Two coupled potential curves

(a) A particle on the line with two internal states has H = −d²/dx² + [[V₁, C], [C, V₂]] (ħ²/2m = 1), with V₁ = x² + x, V₂ = x² − 4x + 1 and C = 3x. Enclose its lowest energy E₀.
(b) As in (a), with V₂ = x² − 4x + 2.
(c) As in (a), with V₂ = x² − 4x + 4.

Bounds are rounded outwards (lower ones down, upper ones up). Gaps and percentages come from the rounded numbers as printed.

(a) Each channel obeys −d²/dx² ≥ W′ − W² with a W of its own. So with Uᵢ = Vᵢ + Wᵢ′ − Wᵢ², H ≥ E if U₁ > E and (U₁ − E)(U₂ − E) ≥ C² everywhere.

Take W₁ = W₂ = x/2 − 1, and E = −19/3. Then
  U₁ − E = 3x²/4 + 2x + 35/6 = (3/4)(x + 4/3)² + 9/2
  U₂ − E = 3x²/4 − 3x + 41/6
  (U₁ − E)(U₂ − E) − C² = 9x⁴/16 − 3x³/4 − 11x²/2 − 23x/6 + 1435/36 = (x − 3)²[(9/16)(x + 7/3)² + 9/8] + (x − 7/6)² + 13/16
so E₀ ≥ −19/3 > −6.3334.

Take W₁ = 3x/8 − 3/4 and W₂ = 3x/4 − 2, and E = −47/8. Then
  U₁ − E = 55x²/64 + 25x/16 + 91/16 = (55/64)(x + 10/11)² + 219/44
  U₂ − E = 7x²/16 − x + 29/8
  (U₁ − E)(U₂ − E) − C² = 385x⁴/1024 − 45x³/256 − 2539x²/512 − 3x/128 + 2639/128 = (385/1024)(x² − 18x/77 − 7)² + (321/1792)(x − 7/2)² + 1035x²/9856
so E₀ ≥ −47/8 = −5.875.

Upper bound. Put exp(−a(x − bᵢ)²/2) in channel i, with overlap exp(−a(b₁ − b₂)²/4). For a = 1, b₁ = 8/3 and b₂ = 8/3, the channels' energies are 1/2 + 1/2 + 88/9 = 97/9 and 1/2 + 1/2 − 23/9 = −14/9, and their coupling is 8. So E₀ ≤ 83/18 − √((37/6)² + 64) = 83/18 − √3673/6 < −5.4897.

So −5.8750 ≤ E₀ ≤ −5.4897, a gap of 39% of the height above the lower adiabatic curve's minimum (0.999). Numerically (uncertified) E₀ ≈ −5.49156. On the same scale the lower bounds −6.3334 and −5.8750 miss it by 84% and 38%, and the upper by 0.19%.

(b) Take W₁ = W₂ = x/2 − 1, and E = −11/2. Then
  U₁ − E = 3x²/4 + 2x + 5 = (3/4)(x + 4/3)² + 11/3
  U₂ − E = 3x²/4 − 3x + 7
  (U₁ − E)(U₂ − E) − C² = 9x⁴/16 − 3x³/4 − 6x² − x + 35 = (x − 3)²[(9/16)(x + 7/3)² + 5/8] + (x − 5/4)² + 1/4
so E₀ ≥ −11/2 = −5.5.

Take W₁ = x/4 − 5/8 and W₂ = 3x/4 − 2, and E = −31/6. Then
  U₁ − E = 15x²/16 + 21x/16 + 965/192 = (15/16)(x + 7/10)² + 137/30
  U₂ − E = 7x²/16 − x + 47/12
  (U₁ − E)(U₂ − E) − C² = 105x⁴/256 − 93x³/256 − 13645x²/3072 + 11x/96 + 45355/2304 = (x − 8/3)²[(105/256)(x + 467/210)² + 1499/4480] + (1/128)(x − 49/3)² + 5515/6912
so E₀ ≥ −31/6 > −5.1667.

For a = 1, b₁ = 8/3 and b₂ = 8/3, the channels' energies are 1/2 + 1/2 + 88/9 = 97/9 and 1/2 + 1/2 − 14/9 = −5/9, and their coupling is 8. So E₀ ≤ 46/9 − √((17/3)² + 64) = 46/9 − √865/3 < −4.6925.

So −5.1667 ≤ E₀ ≤ −4.6925, a gap of 48% of the height above the lower adiabatic curve's minimum (0.997). Numerically (uncertified) E₀ ≈ −4.69609. On the same scale the lower bounds −5.5000 and −5.1667 miss it by 81% and 47%, and the upper by 0.36%.

(c) Take W₁ = W₂ = x/2 − 1, and E = −4. Then
  U₁ − E = 3x²/4 + 2x + 7/2 = (3/4)(x + 4/3)² + 13/6
  U₂ − E = 3x²/4 − 3x + 15/2
  (U₁ − E)(U₂ − E) − C² = 9x⁴/16 − 3x³/4 − 27x²/4 + 9x/2 + 105/4 = (9/16)(x² − 2x/3 − 19/3)² + (1/8)(x − 1)² + 57/16
so E₀ ≥ −4.

Take W₁ = x/3 − 2/3 and W₂ = 2x/3 − 2, and E = −11/3. Then
  U₁ − E = 8x²/9 + 13x/9 + 32/9 = (8/9)(x + 13/16)² + 95/32
  U₂ − E = 5x²/9 − 4x/3 + 13/3
  (U₁ − E)(U₂ − E) − C² = 40x⁴/81 − 31x³/81 − 413x²/81 + 41x/27 + 416/27 = (40/81)(x² − 31x/80 − 11/2)² + (475/2592)(x − 8/5)² + 41x²/540
so E₀ ≥ −11/3 > −3.667.

For a = 1, b₁ = 8/3 and b₂ = 8/3, the channels' energies are 1/2 + 1/2 + 88/9 = 97/9 and 1/2 + 1/2 + 4/9 = 13/9, and their coupling is 8. So E₀ ≤ 55/9 − √((14/3)² + 64) = 55/9 − 2√193/3 < −3.150.

So −3.667 ≤ E₀ ≤ −3.150, a gap of 52% of the height above the lower adiabatic curve's minimum (0.986). Numerically (uncertified) E₀ ≈ −3.1642. On the same scale the lower bounds −4.000 and −3.667 miss it by 85% and 51%, and the upper by 1.4%.